An acceptor in a spherical valence band under uniaxial strain

The Luttinger parameters are γ₁ = 1 and γ₂ = γ₃ = 0.35. With spin-3/2 matrices J, in effective atomic units, H = 0.9375p² − 0.35(p·J)² + 0.05J_z² − 1/r. Enclose E, the lowest level with F_z = L_z + J_z = 1/2 and odd parity, in the 3D continuum.

Bounds are rounded outwards (lower ones down, upper ones up). Gaps and percentages come from the printed numbers.

The bands' inverse masses are 0.3 and 1.7. At p = 0 the states J_z = 3/2, 1/2, −1/2, −3/2 have energies 0.1125, 0.0125, 0.0125 and 0.1125, so the lowest edge is E₀ = 0.0125. The kinetic energy is ½p·Gp for a 12×12 matrix G, whose symmetric choice has eigenvalues −0.4 (×4), 1.35 (×6) and 2.75 (×2). The momenta commute, so 0.7iε_abc J_c can be added to G_ab for free, which makes them 0.3 (×10) and 4.5 (×2).

The kinetic energy is at least 0.15p², and the sector's lowest Coulomb level has n = 2, so E ≥ −1/(2·0.3·2²) + 0.0125 ≥ −0.4042. From above, the trial function r e^(−λr) with nℓ, m, spin = 2p, 1, −1/2 has ⟨H⟩ = 0.43λ² − 0.5λ + 0.0125, and λ = 0.58 gives E ≤ −0.1328.

To prove E ≥ ε, show that H − ε has no negative eigenvalue. For a share t of the kinetic energy, write H − ε = [t(p² + λ²)/2 − 1/r] + W. The bracket is diagonal in the Sturmians, which are Coulomb functions with the common exponent λ and ⟨1/r⟩ = 1. Its entries are tλn − 1, with n = radial nodes + ℓ + 1, so only the first few are negative. W is a sum of squares ‖Xψ‖². Projecting each Xψ on a few Sturmians can only lower it, and leaves a finite matrix (Bazley–Fox).

Now every square is projected on n ≤ N + 1 and ℓ ≤ max ℓ + 1. The upper bound is Rayleigh–Ritz's on n ≤ N, with its own λ, and both are checked in interval arithmetic.
N | max ℓ | functions | λ | t | lower | upper | gap/binding | seconds, given λ
2 | 1 | 3 | 1.5 | 0.298 | −0.342 | −0.234 | 0.31 | 0.2
3 | 2 | 6 | 1.5 | 0.298 | −0.3365 | −0.236 | 0.29 | 0.1
4 | 3 | 13 | 1.5 | 0.298 | −0.33503 | −0.3285 | 0.019 | 0.2
6 | 5 | 31 | 1.5 | 0.298 | −0.33464 | −0.33409 | 0.0016 | 0.2
8 | 6 | 53 | 1.5 | 0.298 | −0.334557 | −0.334447 | 3.2e-4 | 0.2
11 | 7 | 102 | 1.5 | 0.298 | −0.334526 | −0.334496 | 8.6e-5 | 0.3
15 | 8 | 162 | 1.5 | 0.298 | −0.3345166 | −0.3345117 | 1.4e-5 | 0.3
21 | 9 | 300 | 1.5 | 0.298 | −0.33451400 | −0.33451314 | 2.5e-6 | 0.7
29 | 11 | 524 | 1.5 | 0.298 | −0.33451344 | −0.33451324 | 5.8e-7 | 2
The binding energy obeys 0.34701324 ≤ E₀ − E ≤ 0.34701344, and relative gaps use its lower end. The earlier lower bound falls short of the best upper one by 20% (heaviest mass).

At N = 15 and ε = −0.3345166, W = ½p·(G − 0.298)p + diag(0.1117666, 0.0117666, 0.0117666, 0.1117666).

Keeping only the lowest angular momenta, at N = 15 and the same λ, with t searched afresh:
max ℓ | its weight in ψ at N = 29 (uncertified) | lower | upper
1 | 0.9392 | −0.339 | −0.236
3 | 0.0607 | −0.3345198 | −0.334435
5 | 6.6e-5 | −0.3345166 | −0.3345117

The best Ritz function's moments (uncertified), with the first trial's in brackets, are ⟨1/r⟩ ≈ 0.761 (0.290), ⟨r⟩ ≈ 1.68 (4.31), ⟨p²⟩ ≈ 2.48 (0.336), ⟨J_z⟩ ≈ 0.172 (−0.500) and ⟨J_z²⟩ ≈ 0.918 (0.250).

Other levels, bounded the same way:
sector | level | lower | upper | level − E ≥ | ≤
F_z = 3/2, even | 1 | −0.83474 | −0.83463 | −0.50023 | −0.50011
F_z = 1/2, even | 1 | −0.89888 | −0.89878 | −0.56437 | −0.56426
F_z = 3/2, odd | 1 | −0.31863 | −0.31862 | 0.01588 | 0.01590

Varying the coefficient of J_z²:
coefficient of J_z² | E₀ | binding at least | at most
0 | 0 | 0.38362 | 0.38363
0.025 | 0.00625 | 0.36448 | 0.36450
0.05 | 0.0125 | 0.34701 | 0.34702
0.1 | 0.025 | 0.31656 | 0.31657
0.2 | 0.05 | 0.27069 | 0.27071